Zero-point energy of ²⁷Al³²S from local energies

The ²Σ⁺ state of ²⁷Al³²S, not rotating and with electron spin ignored, is modelled in cm⁻¹ on the whole line by

H = −3.329 d²/dx² + V, V = 26350y² + 400y³ + 500y⁴, y = 1 − e⁻ˣ < 1.

Here x = 1.7(r − 2.045) for a bond length r in Å, and the reduced mass 14.633 u gives the kinetic coefficient K = 3.329. V was fitted to B3LYP/def2-TZVPP energies from 1.83 to 2.40 Å (rms error 8 cm⁻¹ about its unrounded minimum) and made to keep a single well outside that range; the rounded numbers define H.

Enclose the lowest eigenvalue E₀, and test the spectroscopic formulas for ²⁷Al³²S against it. All claims are about this model, not about experiment.

Bounds, including any figure marked "at least", are rounded outwards (lower ones down, upper ones up). Slacks and percentages come from the printed numbers.

Expanding, V = 26350(x² − 0.9848x³ + 0.5795x⁴ + …). Perturbation theory then gives levels Y₀₀ + ωₑ(v + ½) − ωₑxₑ(v + ½)², with ωₑ = 2√(3.329·26350) = 592.348377, ωₑxₑ = 3.159882 and Dunham's constant Y₀₀ = 0.017204.

A Morse curve D(y − η)² has levels (2v + 1)√(KD)(1 − η) − K(v + ½)². With D = 26277.8 and η = −6×10⁻⁵, V minus that curve is about −9.46×10⁻⁵ − 3.153y + 72.2y² + 400y³ + 500y⁴, which is at least −0.032 (lowest at y = 0.019). So

E₀ ≥ √(3.329·26277.8)·1.00006 − 3.329/4 − 0.032 ≥ 294.92.

For A = d/dx + W(y), H = K A†A + U with U = V − KW² + K(1 − y)dW/dy, so E₀ ≥ min U. A linear W repeats the Morse comparison. A term wy² in W would cancel the 400y³ at w ≈ 0.675, and keeps U bounded below for |w| < √(500/3.329) = 12.3. Take

W = −0.49241 + 88.974y + 0.675y²,
U ≈ 295.3873 − 0.002082y − 5.886y² + 0.1375y³ + 498.5y⁴.

U has minima 295.3700 at y = −0.077 and 295.3698 at y = 0.077, so E₀ ≥ 295.369. That removes 93% of the Morse bound's slack. It is still 0.032 under the best upper bound below, 295.4012438. In an uncertified grid solution the discarded K⟨A†A⟩ accounts for under 10⁻⁵ cm⁻¹, and the rest is the mean of U above the bound.

From above, take φ = exp(−88.51x − 89e⁻ˣ). Integrating by parts, 178⟨yⁿ⁺¹⟩ = (0.98 − n)⟨yⁿ⟩ + n⟨yⁿ⁻¹⟩, so ⟨y⟩ = 0.005506, ⟨y²⟩ = 0.005617358919, ⟨y³⟩ = 2.96715×10⁻⁵ and ⟨y⁴⟩ = 9.43379×10⁻⁵. The kinetic energy is 3.329·88.51/2, and

E₀ ≤ ⟨H⟩ ≈ 147.3248950 + 148.0174075 + 0.0118686 + 0.0471689, at most 295.401341.

The local energy Hφ/φ ≈ 295.482 − 5.926y − 19.01y² + 400y³ + 500y⁴ has variance σ² = 0.16511. Also V ≥ 26290(y + 0.0002)² − 1, which puts E₁ above 879.1. Temple's inequality, E₀ ≥ ⟨H⟩ − σ²/(E₁ − ⟨H⟩), then lowers ⟨H⟩ by 0.16511/(879.1 − 295.401341) ≈ 0.0002829, to E₀ ≥ 295.401057.

Now multiply φ by a polynomial F(y). Any positive ψ gives Barta's bound E₀ ≥ min Hψ/ψ, which is the factorization with W = −ψ′/ψ; a linear program chooses F for it. Temple's bound uses the F of lowest energy (Ritz's). Each slack is the distance below 295.4012438, relative to the anharmonic shift |E₀ − ωₑ/2| = 0.773.

degree ≤ | Barta | slack | Temple | slack | Ritz (upper) | time
0 | 270.39 | 3240% | 295.401057 | 0.024% | 295.401341 | 200 ms
2 | 295.06 | 44% | 295.40107 | 0.022% | 295.401333 | 400 ms
4 | 295.346 | 7.1% | 295.4012430 | 0.00010% | 295.4012439 | 500 ms
6 | 295.40039 | 0.11% | 295.4012437 | 1.3×10⁻⁵% | 295.4012438 | 800 ms
8 | 295.401213 | 0.0040% | 295.4012437 | 1.3×10⁻⁵% | 295.4012438 | 1.2 s

Barta's certificate for degree ≤ 6 is F = 1 + 0.0025203y + 0.012235y² − 0.21384y³ − 0.3728y⁴ − 0.288y⁵. Its local energy dips to 295.400395 at y = −0.143, 295.400399 at y = −0.008 and 295.400417 at y = 0.117, while φ has an rms width of 0.075 in y. Sturm's theorem shows that neither F nor (H − 295.40039)(Fφ)/φ has a root with y ≤ 1.

Barta's bound passes Temple's for φ alone at degree 8. For ²⁷Al³²S the best enclosure is 295.4012437 ≤ E₀ ≤ 295.4012438 cm⁻¹. Hence ωₑ/2 = 296.174 is too high by at least 0.77, ωₑ/2 − ωₑxₑ/4 = 295.3842 is too low by at least 0.017 and ωₑ/2 − ωₑxₑ/4 + Y₀₀ = 295.401422 is too high by at least 0.00017.

Gaps and ratios use the printed bounds unless stated. Intermediate decimals and uncertified values are each rounded from full precision. The final lower bound is the table's at degree 6, and the worked certificates are lower rungs.